Certified correlations of the spin-1 XXZ sawtooth chain

Each cell n ∈ ℤ has spins aₙ and bₙ of length 1 (ħ = 1), and

H = Σₙ [aˣₙbˣₙ + aʸₙbʸₙ + bˣₙaˣₙ₊₁ + bʸₙaʸₙ₊₁ + 0.5 (aᶻₙbᶻₙ + bᶻₙaᶻₙ₊₁) + 2 (aˣₙaˣₙ₊₁ + aʸₙaʸₙ₊₁) + aᶻₙaᶻₙ₊₁].

Bound the mean of O = aˣₙaˣₙ₊₁ + aʸₙaʸₙ₊₁, averaged over n, in every ground state, and then other correlations.

Bounds, including those on probabilities, are rounded outwards (lower ones down, upper ones up). Widths and probabilities come from the printed bounds.

The spectrum of O runs from about −1.414 to about 1.414. A matrix-product state of bond dimension χ = 48 has energy at most U = −2.7016 per cell. A ground state of H is a trial state for H + tΣₙO, so if that operator's energy is at least L(t), then t⟨O⟩ ≥ L(t) − U.

For t = 2, that operator is the sum of the translates of

K = 0.46 (aˣ₁bˣ₁ + aʸ₁bʸ₁) + 0.54 (aˣ₂bˣ₂ + aʸ₂bʸ₂) + 0.54 (bˣ₁aˣ₂ + bʸ₁aʸ₂) + 0.46 (bˣ₂aˣ₃ + bʸ₂aʸ₃) + 0.14 aᶻ₁bᶻ₁ + 0.36 aᶻ₂bᶻ₂ + 0.36 bᶻ₁aᶻ₂ + 0.14 bᶻ₂aᶻ₃ + 2 (aˣ₁aˣ₂ + aʸ₁aʸ₂) + 2 (aˣ₂aˣ₃ + aʸ₂aʸ₃) + 0.5 aᶻ₁aᶻ₂ + 0.5 aᶻ₂aᶻ₃.

The lowest sectors of K begin at −5.240 for total Sᶻ = 0, −5.239 for ±1 and −5.237 for ±2. So ⟨O⟩ ≥ (−5.240 + 2.7016)/2 ≥ −1.270.

For t = −1, take

K = 0.36 (aˣ₁bˣ₁ + aʸ₁bʸ₁) + 0.64 (aˣ₂bˣ₂ + aʸ₂bʸ₂) + 0.64 (bˣ₁aˣ₂ + bʸ₁aʸ₂) + 0.36 (bˣ₂aˣ₃ + bʸ₂aʸ₃) + 0.14 aᶻ₁bᶻ₁ + 0.36 aᶻ₂bᶻ₂ + 0.36 bᶻ₁aᶻ₂ + 0.14 bᶻ₂aᶻ₃ + 0.5 (aˣ₁aˣ₂ + aʸ₁aʸ₂) + 0.5 (aˣ₂aˣ₃ + aʸ₂aʸ₃) + 0.5 aᶻ₁aᶻ₂ + 0.5 aᶻ₂aᶻ₃.

The lowest sectors of K begin at −2.129 for total Sᶻ = 0, −2.2171 for ±1 and −2.200 for ±2. So ⟨O⟩ ≤ (−2.218 + 2.7016)/(−1) ≤ −0.483.

Averaged over translations, any state's density matrix on the consecutive sites a₁, b₁, a₂, b₂, a₃, b₃ (written a₁…b₃) has equal marginals on its first and last four spins. Minimizing the energy over all such matrices, at round values of t picked with hindsight from the optimization below, gives:

t | L(t) | ⟨O⟩
−1 | −2.112 | ≤ −0.589
−0.5 | −2.379 | ≤ −0.645
−0.2 | −2.6410 | ≤ −0.303
5 | −8.777 | ≥ −1.216
10 | −14.836 | ≥ −1.214
20 | −26.978 | ≥ −1.214

With t optimized for each side, and shown rounded, the interval closes as follows. Each row rests on separate certificates, which are not printed. At infinite t, H drops out, which leaves a bound on O alone, such as an end of its spectrum. Widths are fractions of the operator's spectral range.

best cluster tried of each length, by L(0) | L(0) | best t (lower, upper) | ⟨O⟩ | width | time
a₁b₁a₂ | −3.383 | ∞, −1.55865 | −1.415 to −0.203 | 43% | 0.1 s
a₁…b₂ | −3.380 | ∞, −1.315 | −1.415 to −0.385 | 36% | 0.2 s
a₁…a₃ | −2.860 | 11.9, −0.669 | −1.214 to −0.610 | 21% | 0.5 s
a₁…b₃ | −2.843 | 10, −0.614 | −1.214 to −0.656 | 20% | 2 s

Without any U, a₁…b₃ allows −1.216 to 1.216; with U = −2.083 (χ = 1), −1.216 to −0.015; with U = −2.596 (χ = 2), −1.216 to −0.505; with U = −2.671 (χ = 4), −1.216 to −0.609.

The same method bounds other means. The last two columns, from the density matrix that gives L(0) and from the trial state, are uncertified.

operator | spectral range | proved on a₁…b₃ | width | at L(0) | trial state
aˣₙbˣₙ + aʸₙbʸₙ | 2.828 | −0.948 to 0.666 | 57% | −0.216 | −0.265
aᶻₙbᶻₙ | 2 | −0.408 to 0.248 | 33% | −0.101 | −0.106
aˣₙaˣₙ₊₁ + aʸₙaʸₙ₊₁ | 2.828 | −1.214 to −0.656 | 20% | −1.044 | −0.918
aᶻₙaᶻₙ₊₁ | 2 | −0.516 to −0.069 | 22% | −0.258 | −0.230
(aᶻₙ)² | 1 | 0.368 to 0.719 | 35% | 0.538 | 0.558
(bᶻₙ)² | 1 | 0.0006 to 1 | 99.9% | 0.604 | 0.601
bᶻₙbᶻₙ₊₁ | 2 | −0.997 to 1 | 99.9% | −0.007 | 0.010
bˣₙbˣₙ₊₁ + bʸₙbʸₙ₊₁ | 2.828 | −1.207 to 1.215 | 86% | −0.038 | 0.089
aᶻₙbᶻₙ₊₁ | 2 | −0.352 to 0.379 | 37% | 0.061 | 0.034

These averages over n have consequences. The spin aₙ has z component 0 with mean probability 28.1 to 63.2%. The spin bₙ has z component 0 with mean probability 0.0 to 99.94%. The signs of ⟨aˣₙbˣₙ + aʸₙbʸₙ⟩, ⟨aᶻₙbᶻₙ⟩, ⟨bᶻₙbᶻₙ₊₁⟩, ⟨bˣₙbˣₙ₊₁ + bʸₙbʸₙ₊₁⟩ and ⟨aᶻₙbᶻₙ₊₁⟩ stay open.